Temple's inequality for a sum of exponentials

(a) A particle in three dimensions has H = −∇² + V with V = −20e^(−r) − 6e^(−2r) (ħ²/2m = 1). E₀ is its lowest energy. Enclose E₀ from the mean and variance of H in simple states, with a proved bound on the next level.
(b) As in (a), with V = −36e^(−r) − 6e^(−2r).

Bounds are rounded outwards (lower ones down, upper ones up), and energy variances are rounded up. Gaps and percentages come from the rounded numbers as printed.

(a) The ground state has no node, so work among s states. On u = rψ, with u(0) = 0, H acts as −u″ + Vu. Put z = 1 − e^(−r) ∈ (0, 1), so that z′ = 1 − z and V = −26 + 32z − 6z².

Let E₁ be the bottom of the rest of the spectrum in this sector. The Hulthén potential V₀ = −9/z has levels eₙ = −(9 + (n + 1)²)²/(2n + 2)² while (n + 1)² < 9, and a continuum from −9. Since
  z(V − V₀ − 6) = 9 − 32z + 32z² − 6z³ = (z − 2/3)²(8 − 6z) + 16(z − 7/12)² ≥ 0
min–max gives E₁ ≥ −169/16 + 6 = −73/16.

If E₁ ≥ ρ, then (H − E₀)(H − ρ) ≥ 0, so a state of mean energy η < ρ and variance σ² gives Temple's bounds η − σ²/(ρ − η) ≤ E₀ ≤ η. Take ρ = −73/16.

For u = φ = z e^(−r), (H + 30)u = (3/z + 32z − 6z²)φ. Averaging over the normalized φ², ⟨zⁿ⁺¹⟩/⟨zⁿ⟩ = (n + 3)/(n + 5), so ⟨1/z²⟩ = 6, ⟨1/z⟩ = 2, ⟨z⟩ = 3/5, ⟨z²⟩ = 2/5, ⟨z³⟩ = 2/7 and ⟨z⁴⟩ = 3/14. Then
  (u, (H + 30)u) = ⟨3/z + 32z − 6z²⟩ = 6 + 96/5 − 12/5 = 114/5
  ‖(H + 30)u‖² = ⟨9/z² + 192 − 36z + 1024z² − 384z³ + 36z⁴⟩ = 54 + 192 − 108/5 + 2048/5 − 768/7 + 54/7 = 532
so η = −30 + 114/5 = −36/5 and σ² = 532 − (114/5)² = 304/25. Thus E₀ ≥ −36/5 − (304/25)/(−73/16 + 36/5) = −2492/211 > −11.811.

For u = (1 + 3z)φ with φ = z e^(−2r), (H + 8)u = (−1/z + 15 − 70z + 90z² − 18z³)φ. Averaging over the normalized φ², ⟨zⁿ⁺¹⟩/⟨zⁿ⟩ = (n + 3)/(n + 7), so ⟨1/z²⟩ = 15, ⟨1/z⟩ = 3, ⟨z⟩ = 3/7, ⟨z²⟩ = 3/14, ⟨z³⟩ = 5/42, ⟨z⁴⟩ = 1/14, ⟨z⁵⟩ = 1/22 and ⟨z⁶⟩ = 1/33. Then
  ‖u‖² = ⟨1 + 6z + 9z²⟩ = 1 + 18/7 + 27/14 = 11/2
  (u, (H + 8)u) = ⟨−1/z + 12 − 25z − 120z² + 252z³ − 54z⁴⟩ = −3 + 12 − 75/7 − 180/7 + 30 − 27/7 = −9/7
  ‖(H + 8)u‖² = ⟨1/z² − 30/z + 365 − 2280z + 7636z² − 13140z³ + 10620z⁴ − 3240z⁵ + 324z⁶⟩ = 15 − 90 + 365 − 6840/7 + 11454/7 − 10950/7 + 5310/7 − 1620/11 + 108/11 = 460/77
so η = −8 + (−9/7)/(11/2) = −634/77 and σ² = (460/77)/(11/2) − (18/77)² = 556/539. Thus E₀ ≥ −634/77 − (556/539)/(−73/16 + 634/77) > −8.515.

So −8.515 ≤ E₀ ≤ −8.233, a gap of 3.4% of the binding energy. Numerically (uncertified) E₀ ≈ −8.3466. On the same scale the lower bounds −11.811 and −8.515 miss it by 42% and 2.0%, and the upper bounds −7.200 and −8.233 by 14% and 1.4%. Weinstein's η − σ, which is first order in σ, gives only E₀ ≥ −9.250 for the last state.

(b) Put z = 1 − e^(−r) ∈ (0, 1), so that z′ = 1 − z and V = −42 + 48z − 6z².

The Hulthén potential V₀ = −11/z has levels eₙ = −(11 + (n + 1)²)²/(2n + 2)² while (n + 1)² < 11, and a continuum from −11. Since
  z(V − V₀ − 19/8) = 11 − 355z/8 + 48z² − 6z³ = (z − 1/2)²(623/16 − 6z) + (49/16)(z − 9/14)² ≥ 0
min–max gives E₁ ≥ −225/16 + 19/8 = −187/16.

Take ρ = −187/16.

For u = φ = z e^(−3r/2), (H + 193/4)u = (4/z + 48z − 6z²)φ. Averaging over the normalized φ², ⟨zⁿ⁺¹⟩/⟨zⁿ⟩ = (n + 3)/(n + 6), so ⟨1/z²⟩ = 10, ⟨1/z⟩ = 5/2, ⟨z⟩ = 1/2, ⟨z²⟩ = 2/7, ⟨z³⟩ = 5/28 and ⟨z⁴⟩ = 5/42. Then
  (u, (H + 193/4)u) = ⟨4/z + 48z − 6z²⟩ = 10 + 24 − 12/7 = 226/7
  ‖(H + 193/4)u‖² = ⟨16/z² + 384 − 48z + 2304z² − 576z³ + 36z⁴⟩ = 160 + 384 − 24 + 4608/7 − 720/7 + 30/7 = 7558/7
so η = −193/4 + 226/7 = −447/28 and σ² = 7558/7 − (226/7)² = 1830/49. Thus E₀ ≥ −447/28 − (1830/49)/(−187/16 + 447/28) = −47319/1916 > −24.70.

For u = (1 + 4z)φ with φ = z e^(−3r), (H + 17)u = (−1/z + 31 − 152z + 186z² − 24z³)φ. Averaging over the normalized φ², ⟨zⁿ⁺¹⟩/⟨zⁿ⟩ = (n + 3)/(n + 9), so ⟨1/z²⟩ = 28, ⟨1/z⟩ = 4, ⟨z⟩ = 1/3, ⟨z²⟩ = 2/15, ⟨z³⟩ = 2/33, ⟨z⁴⟩ = 1/33, ⟨z⁵⟩ = 7/429 and ⟨z⁶⟩ = 4/429. Then
  ‖u‖² = ⟨1 + 8z + 16z²⟩ = 1 + 8/3 + 32/15 = 29/5
  (u, (H + 17)u) = ⟨−1/z + 27 − 28z − 422z² + 720z³ − 96z⁴⟩ = −4 + 27 − 28/3 − 844/15 + 480/11 − 32/11 = −103/55
  ‖(H + 17)u‖² = ⟨1/z² − 62/z + 1265 − 9796z + 34684z² − 58032z³ + 41892z⁴ − 8928z⁵ + 576z⁶⟩ = 28 − 248 + 1265 − 9796/3 + 69368/15 − 38688/11 + 13964/11 − 20832/143 + 768/143 = 11623/715
so η = −17 + (−103/55)/(29/5) = −5526/319 and σ² = (11623/715)/(29/5) − (103/319)² < 2.7. Thus E₀ ≥ −5526/319 − 2.7/(−187/16 + 5526/319) > −17.81.

So −17.81 ≤ E₀ ≤ −17.32, a gap of 2.8% of the binding energy. Numerically (uncertified) E₀ ≈ −17.386. On the same scale the lower bounds −24.70 and −17.81 miss it by 42% and 2.4%, and the upper bounds −15.96 and −17.32 by 8.2% and 0.38%. Weinstein's η − σ, which is first order in σ, gives only E₀ ≥ −18.97 for the last state.